Two qubits with Heisenberg exchange, and two modes with transverse and anisotropic coupling

With Pauli matrices X, Y, Z and untruncated oscillators a and b, in units of a's quantum,
H = 0.5Z₁ + Z₂ − 0.25(X₁X₂ + Y₁Y₂ + Z₁Z₂) + a†a + 0.5b†b + 0.4(X₁ + X₂)(a + a†) + [(0.3X₁ − 0.15iY₁)b† + h.c.].
Bound the ground energy E from below, by sums of squares and by constraints on the ground state's moments.

Bounds are rounded outwards (lower ones down, upper ones up). Gaps and percentages come from the printed numbers, unless stated otherwise.

H is real and commutes with Z₁Z₂(−1)^(a†a + b†b). A Ritz state with up to 10 quanta gives E ≤ −1.94566685, which is S ≈ 0.196 below the uncoupled level at −1.750. Dropping the squares A†A with A = 0.4(X₁ + X₂) + a and 0.5A†A with A = 0.6X₁ − 0.3iY₁ + b leaves −0.545 + 0.32Z₁ + Z₂ − 0.57X₁X₂ − 0.25(Y₁Y₂ + Z₁Z₂), so E ≥ −2.1533, a gap of 1.1 S.

Any other squares A†A may be dropped too, if what remains acts on the qubits alone. Letting A combine a, a†, b, b† and qubit operators of the same symmetry gives −1.9589, closing 94% of that gap. Further terms in A, the best pair first, with the runners-up in brackets:
Z₁a and Z₁a†: −1.9500, 98% closed (in their place, the pair with Z₁Z₂a would reach about −1.9515 and that with Z₁Z₂b −1.9528).
X₁X₂b and X₁X₂b†: −1.9483, 99% closed (in their place, the pair with Z₁Z₂b would reach about −1.9486 and that with Z₁b −1.9487).
iX₁Y₂b and iX₁Y₂b†: −1.9473, 99% closed (in their place, the pair with X₁X₂a would reach about −1.9476 and that with Z₁b −1.9479).
X₁X₂a and X₁X₂a†: −1.94639, 99.7% closed (in their place, the pair with iY₁X₂a would reach about −1.94692 and that with Z₁b −1.94709).

Pruned and rounded, such a certificate is H = R + Σ Qᵢⱼvᵢ†vⱼ, with Q positive semidefinite and given by its lower triangle:
v = (X₁, iY₁, X₂, iY₂, X₁Z₂, a, a†, b, b†),
Q = [0.474; −0.308, 0.219; 0.083, 0.004, 0.475; −0.063, 0.007, −0.42, 0.402; 0.022, −0.019, 0.063, −0.076, 0.027; 0.288, −0.078, 0.291, −0.121, −0.037, 0.929; 0.112, −0.078, 0.109, −0.121, 0.037, 0, 0.071; 0.264, −0.184, 0.005, −0.011, −0.014, −0.023, 0.047, 0.485; 0.036, −0.034, −0.005, −0.011, 0.014, −0.047, 0.023, 0, 0.015].
Expanding reproduces H's terms with oscillators, for example:
X₁a: 0.288 + 0.112 = 0.4
X₂a: 0.291 + 0.109 = 0.4
X₁b: 0.264 + 0.036 = 0.3
iY₁b: 0.184 − 0.034 = 0.15
a†a: 0.929 + 0.071 = 1
b†b: 0.485 + 0.015 = 0.5
iY₁a: 0.078 − 0.078 = 0
iY₂a: 0.121 − 0.121 = 0
X₂b: 0.005 − 0.005 = 0
iY₂b: 0.011 − 0.011 = 0
What remains is R = −1.683 − 0.116(Z₁ − Z₂) − 0.264(X₁X₂ + Y₁Y₂) − 0.288Z₁Z₂, whose lowest eigenvalue gives E ≥ −1.972. This short version closes 87% of the first gap.

Allowing every A that is linear in the oscillators is the same as minimizing ⟨H⟩ over moments of degree 2 with all ⟨A†A⟩ ≥ 0, and gives −1.94590. An eigenstate also has ⟨[H, O]⟩ = 0, which that optimum violates. Of the most violated cases, these four gain most, with shares from unrounded bounds:
[H, Z₁X₂b] = 0.15X₁X₂ − 0.3iY₁X₂ + 0.5i(Y₁b − Y₂b) − 0.5Z₁X₂b + 2iZ₁Y₂b − 0.8i(Y₁X₂ab + Y₁X₂a†b) − 0.3(X₁X₂b² − X₁X₂b†b) − 0.6i(Y₁X₂b² + Y₁X₂b†b) has the mean −0.0046. Imposed alone, it closes 2.9% of what is left.
[H, X₁Z₂b] = −0.3Z₂ − 0.15Z₁Z₂ − 0.5i(Y₁b − Y₂b) − 0.5X₁Z₂b + iY₁Z₂b − 0.8i(X₁Y₂ab + X₁Y₂a†b) + 0.3(Z₁Z₂b² − Z₁Z₂b†b) has the mean −0.0033. Imposed alone, it closes 2.5% of what is left.
[H, X₂b] = −0.3X₁X₂ + 0.15iY₁X₂ − 0.5X₂b + 2iY₂b + 0.5i(Y₁Z₂b − Z₁Y₂b) has the mean −0.0035. Imposed alone, it closes 2.2% of what is left.
[H, iY₂b] = −0.3iX₁Y₂ − 0.15Y₁Y₂ + 2X₂b − 0.5iY₂b + 0.5(X₁Z₂b − Z₁X₂b) − 0.8(Z₂ab + Z₂a†b) has the mean 0.0045. Imposed alone, it closes 2.0% of what is left.
A ground state has ⟨O†[H, O]⟩ ≥ 0 as well, since O cannot lower its energy. The cases that limit the fourth moments are
O = a²: ⟨0.8(X₁a†²a + X₂a†²a) + 2a†²a²⟩ ≤ 0.
O = ab: ⟨0.3X₁a†b†a − 0.15iY₁a†b†a + 0.4(X₁a†b†b + X₂a†b†b) + 1.5a†b†ab⟩ ≤ 0.
O = b²: ⟨0.6X₁b†²b − 0.3iY₁b†²b + b†²b²⟩ ≤ 0.

In the table O runs over the products whose commutator fits the degree, and ⟨Oᵢ†[H, Oⱼ]⟩ is a positive matrix.
constraints | moments | lower bound | gap/S | time
degree 2: squares | 65 | −1.94590 | 0.0012 | 10 ms
and [H, O] | 65 | −1.94578 | 5.8e-4 | 10 ms
and O†[H, O] | 65 | −1.94578 | 5.8e-4 | 30 ms
degree 4: squares alone | 291 | −1.94590 | 0.0012 | 0.1 s
and O†[H, O] for O = a², ab, b² | 291 | −1.9456713 | 2.3e-5 | 0.1 s
and [H, O] | 291 | −1.9456687 | 9.4e-6 | 0.2 s
and O†[H, O] | 291 | −1.94566687* | 1.0e-7 | 0.7 s
*Proved, but the solver was too inaccurate to tell whether these constraints give more.
Squares of degree 4 alone gain nothing, as their quartic terms cannot cancel. The solver's residuals are bounded with the ground state's ‖aᵏψ‖ ≤ 0.8ᵏ and ‖bᵏψ‖ ≤ 0.9ᵏ, which follow from taking those powers for O. Maximizing ⟨H⟩ under the last row's constraints gives E ≤ −1.9456668 with no trial state.

With ⟨H⟩ held below the Ritz bound, the sixth row encloses these moments of the equal mixture of ground states:
moment | first row's optimum (uncertified) | proved
⟨Z₁⟩ | −0.834 | [−0.8350, −0.8349]
⟨Z₂⟩ | −0.921 | [−0.9209, −0.9208]
⟨X₁X₂⟩ | 0.226 | [0.2248, 0.2249]
⟨Y₁Y₂⟩ | −0.033 | [−0.0329, −0.0328]
⟨Z₁Z₂⟩ | 0.785 | [0.7855, 0.7857]
⟨X₁a⟩ | −0.325 | [−0.3242, −0.3241]
⟨X₂a⟩ | −0.248 | [−0.2472, −0.2471]
⟨X₁b⟩ | −0.191 | [−0.1880, −0.1879]
⟨iY₁b⟩ | 0.081 | [0.0814, 0.0815]